The fourth gap of the optical superlattice 6 cos 6x + 8 cos 8x + 6 cos 10x

An atom on the infinite line has H = −d²/dx² + V with V = 6 cos 6x + 8 cos 8x + 6 cos 10x, of period π, in recoil units. Bound the gap between bands 4 and 5.

Bounds are rounded outwards (lower ones down, upper ones up). Percentages, and bounds on the gap for this V, come from the printed numbers.

V is even, so by Floquet theory gap n lies between the levels aₙ and bₙ that grow out of cos nx and sin nx. Here they are a₄ and b₄, of period π. Subdividing the period proves V ≥ v = −16.7, against −20 from the amplitudes alone.

a₄ is the third level among 1, cos 2x, cos 4x, …, where
V × 1 = 6 cos 6x + 8 cos 8x + 6 cos 10x
V cos 2x = 3 cos 4x + 4 cos 6x + 6 cos 8x + 4 cos 10x + 3 cos 12x
V cos 4x = 3 cos 2x + 4 cos 4x + 3 cos 6x + 3 cos 10x + 4 cos 12x + 3 cos 14x
V cos 6x = 3 + 4 cos 2x + 3 cos 4x + 3 cos 12x + 4 cos 14x + 3 cos 16x
Twice the mean of f(H − E)g, for f and g up to cos 6x, is the matrix

  [−2E, 0, 0, 6]
  [0, 4 − E, 3, 4]
  [0, 3, 20 − E, 3]
  [6, 4, 3, 36 − E]

At E = 19.8 its pivots in Gaussian elimination (exact in sign) are −39.6, −15.8, 0.770 and −0.243. As three are negative, min–max gives a₄ < 19.8. On the omitted waves H − E ≥ q² + v − E, where q ≥ 8 is the wave number. So the Schur complement is at least the matrix minus Σ uuᵀ/(q² + v − E), with u each wave's column of couplings. For the lower bound take E = 19.46:

omitted | u | denominator
cos 8x | (8, 6, 0, 0) | 64 − 16.7 − 19.46 = 27.84
cos 10x | (6, 4, 3, 0) | 100 − 16.7 − 19.46 = 63.84
cos 12x | (0, 3, 4, 3) | 144 − 16.7 − 19.46 = 107.84
cos 14x | (0, 0, 3, 4) | 196 − 16.7 − 19.46 = 159.84
cos 16x | (0, 0, 0, 3) | 256 − 16.7 − 19.46 = 219.84

The entries that change are
(1, 1): −38.92 − 64/27.84 − 36/63.84 ≈ −41.78276
(1, 2): 0 − 48/27.84 − 24/63.84 ≈ −2.10008
(1, 3): 0 − 18/63.84 ≈ −0.28195
(2, 2): −15.46 − 36/27.84 − 16/63.84 − 9/107.84 ≈ −17.08719
(2, 3): 3 − 12/63.84 − 12/107.84 ≈ 2.70075
(2, 4): 4 − 9/107.84 ≈ 3.91654
(3, 3): 0.54 − 9/63.84 − 16/107.84 − 9/159.84 ≈ 0.19435
(3, 4): 3 − 12/107.84 − 12/159.84 ≈ 2.81365
(4, 4): 16.54 − 9/107.84 − 16/159.84 − 9/219.84 ≈ 16.31550

The pivots become −41.8, −17.0, 0.630 and 0.130. As only two are negative, a₄ ≥ 19.46.

b₄ is the second level among sin 2x, sin 4x, sin 6x, …, where
V sin 2x = −3 sin 4x − 4 sin 6x + 4 sin 10x + 3 sin 12x
V sin 4x = −3 sin 2x − 4 sin 4x − 3 sin 6x + 3 sin 10x + 4 sin 12x + 3 sin 14x
V sin 6x = −4 sin 2x − 3 sin 4x + 3 sin 12x + 4 sin 14x + 3 sin 16x
V sin 8x = 3 sin 14x + 4 sin 16x + 3 sin 18x
Up to sin 8x the matrix is

  [4 − E, −3, −4, 0]
  [−3, 12 − E, −3, 0]
  [−4, −3, 36 − E, 0]
  [0, 0, 0, 64 − E]

At E = 12.91 its pivots are −8.91, 0.100, −2.42 and 51.1. As two are negative, b₄ < 12.91. For the lower bound take E = 12.74:

omitted | u | denominator
sin 10x | (4, 3, 0, 0) | 100 − 16.7 − 12.74 = 70.56
sin 12x | (3, 4, 3, 0) | 144 − 16.7 − 12.74 = 114.56
sin 14x | (0, 3, 4, 3) | 196 − 16.7 − 12.74 = 166.56
sin 16x | (0, 0, 3, 4) | 256 − 16.7 − 12.74 = 226.56
sin 18x | (0, 0, 0, 3) | 324 − 16.7 − 12.74 = 294.56

The entries that change are
(1, 1): −8.74 − 16/70.56 − 9/114.56 ≈ −9.04532
(1, 2): −3 − 12/70.56 − 12/114.56 ≈ −3.27482
(1, 3): −4 − 9/114.56 ≈ −4.07856
(2, 2): −0.74 − 9/70.56 − 16/114.56 − 9/166.56 ≈ −1.06125
(2, 3): −3 − 12/114.56 − 12/166.56 ≈ −3.17679
(2, 4): 0 − 9/166.56 ≈ −0.05403
(3, 3): 23.26 − 9/114.56 − 16/166.56 − 9/226.56 ≈ 23.04565
(3, 4): 0 − 12/166.56 − 12/226.56 ≈ −0.12501
(4, 4): 51.26 − 9/166.56 − 16/226.56 − 9/294.56 ≈ 51.10479

The pivots become −9.05, 0.124, 1.65 and 50.6. As only one is negative, b₄ ≥ 12.74.

So 6.55 ≤ a₄ − b₄ ≤ 7.06. With other numbers of waves in each sector:

waves | b₄ | a₄ | uncertainty/gap | time
3 | [12.74, 12.91] | [17.0, 20.6] | 56% | 7 ms
4 | [12.74, 12.91] | [19.46, 19.80] | 7.6% | 2 ms
5 | [12.75, 12.88] | [19.46, 19.79] | 6.8% | 12 ms
6 | [12.760, 12.817] | [19.49, 19.66] | 3.4% | 3 ms
7 | [12.76563, 12.76592] | [19.515, 19.548] | 0.49% | 14 ms
8 | [12.76563, 12.76583] | [19.5183, 19.5212] | 0.046% | 34 ms
9 | [12.76564, 12.76578] | [19.51849, 19.51901] | 0.0098% | 3 ms
10 | [12.765645, 12.765690] | [19.51851, 19.51876] | 0.0044% | 18 ms
11 | [12.7656468, 12.7656518] | [19.518522, 19.518561] | 0.00065% | 15 ms

The gap therefore lies in [6.7528702, 6.7529142].

Perturbatively, a₄ − b₄ is about twice the amplitude for scattering from wave number −4 to 4. Keeping only forward steps:
−4 → 4: 4
Twice that is about 8.00, which is 1.18 times the true value.

Changing one amplitude:

amplitude of cos 10x | a₄ − b₄
−6 | [7.92, 7.93]
0 | [7.44, 7.45]
3 | [7.11, 7.12]
6 | [6.75, 6.76]
12 | [5.95, 5.96]
18 | [5.15, 5.16]